Testing seven moments of four fermion modes

The c are fermion operators, and n = c†c. Does any state have these means?
  (a) ⟨n₁⟩ = 0.92, ⟨n₂⟩ = 0.44, ⟨n₃⟩ = 0.6, ⟨n₁n₃⟩ = 0.26, ⟨n₁n₄⟩ = 0.5, ⟨n₂c†₁c₃⟩ = 0.28, ⟨n₂c†₁c₄⟩ = −0.32
  (b) ⟨n₁⟩ = 0.56, ⟨n₂⟩ = 0.34, ⟨n₃⟩ = 0.34, ⟨n₁n₃⟩ = 0.02, ⟨n₁n₄⟩ = 0.12, ⟨n₂c†₁c₃⟩ = 0.3, ⟨n₂c†₁c₄⟩ = −0.28
  (c) ⟨n₁⟩ = 0.6, ⟨n₂⟩ = 0.4, ⟨n₃⟩ = 0.3, ⟨n₁n₃⟩ = 0, ⟨n₁n₄⟩ = 0.2, ⟨n₂c†₁c₃⟩ = −0.3, ⟨n₂c†₁c₄⟩ = 0.3
  (d) ⟨n₁⟩ = 0.46, ⟨n₂⟩ = 0.74, ⟨n₃⟩ = 0.76, ⟨n₁n₃⟩ = 0.46, ⟨n₁n₄⟩ = 0.26, ⟨n₂c†₁c₃⟩ = −0.32, ⟨n₂c†₁c₄⟩ = −0.36

(a) For A = x₁·c†₁c₃ + x₂·n₂ + x₃·c†₄c₁ with real x, every state has ⟨A†A⟩ = xᵀMx ≥ 0 (the G condition). Here Mᵢⱼ is the real part of ⟨Oᵢ†Oⱼ⟩, for the operators O in A. The given means are real, so the adjoint of each operator has the same mean:
  M₁₁ = ⟨n₃⟩ − ⟨n₁n₃⟩; M₁₂ = ⟨n₂c†₁c₃⟩; M₁₃ = 0
  M₂₂ = ⟨n₂⟩; M₂₃ = ⟨n₂c†₁c₄⟩
  M₃₃ = ⟨n₁⟩ − ⟨n₁n₄⟩
With the given numbers, M = [[0.34, 0.28, 0], [0.28, 0.44, −0.32], [0, −0.32, 0.42]]. No principal 2 × 2 minor is negative. Completing squares,
  50xᵀMx = (1/17)(17x₁ + 14x₂)² + (1/21)(−16x₂ + 21x₃)² − (614/357)x₂².

The squared forms are independent, so a negative coefficient makes xᵀMx negative for some x, and no state has these means. For example, A = −3n₂ + 2c†₁c₃ − 2c†₄c₁ demands 4⟨n₁⟩ + 9⟨n₂⟩ + 4⟨n₃⟩ − 4⟨n₁n₃⟩ − 4⟨n₁n₄⟩ − 12⟨n₂c†₁c₃⟩ + 12⟨n₂c†₁c₄⟩ ≥ 0, but 4·0.92 + 9·0.44 + 4·0.6 − 4·0.26 − 4·0.5 − 12·0.28 + 12·(−0.32) = −0.2.

(b) With the given numbers, M = [[0.32, 0.3, 0], [0.3, 0.34, −0.28], [0, −0.28, 0.44]]. Completing squares,
  50xᵀMx = (2/11)(−7x₂ + 11x₃)² + (1/16)(16x₁ + 15x₂)² − (1051/176)x₂².

No state has these means: A = −n₂ + c†₁c₃ − c†₄c₁ demands ⟨n₁⟩ + ⟨n₂⟩ + ⟨n₃⟩ − ⟨n₁n₃⟩ − ⟨n₁n₄⟩ − 2⟨n₂c†₁c₃⟩ + 2⟨n₂c†₁c₄⟩ ≥ 0, but 0.56 + 0.34 + 0.34 − 0.02 − 0.12 − 2·0.3 + 2·(−0.28) = −0.06.

(c) With the given numbers, M = [[0.3, −0.3, 0], [−0.3, 0.4, 0.3], [0, 0.3, 0.4]]. Completing squares,
  10xᵀMx = 3(x₁ − x₂)² + (x₂ + 3x₃)² − 5x₃².

No state has these means: A = n₂ + c†₁c₃ − c†₄c₁ demands ⟨n₁⟩ + ⟨n₂⟩ + ⟨n₃⟩ − ⟨n₁n₃⟩ − ⟨n₁n₄⟩ + 2⟨n₂c†₁c₃⟩ − 2⟨n₂c†₁c₄⟩ ≥ 0, but 0.6 + 0.4 + 0.3 − 0.2 + 2·(−0.3) − 2·0.3 = −0.1.

(d) With the given numbers, M = [[0.3, −0.32, 0], [−0.32, 0.74, −0.36], [0, −0.36, 0.2]]. Completing squares,
  50xᵀMx = (2/5)(−9x₂ + 5x₃)² + (1/15)(15x₁ − 16x₂)² − (187/15)x₂².

No state has these means: A = n₂ + c†₁c₃ + c†₄c₁ demands ⟨n₁⟩ + ⟨n₂⟩ + ⟨n₃⟩ − ⟨n₁n₃⟩ − ⟨n₁n₄⟩ + 2⟨n₂c†₁c₃⟩ + 2⟨n₂c†₁c₄⟩ ≥ 0, but 0.46 + 0.74 + 0.76 − 0.46 − 0.26 + 2·(−0.32) + 2·(−0.36) = −0.12.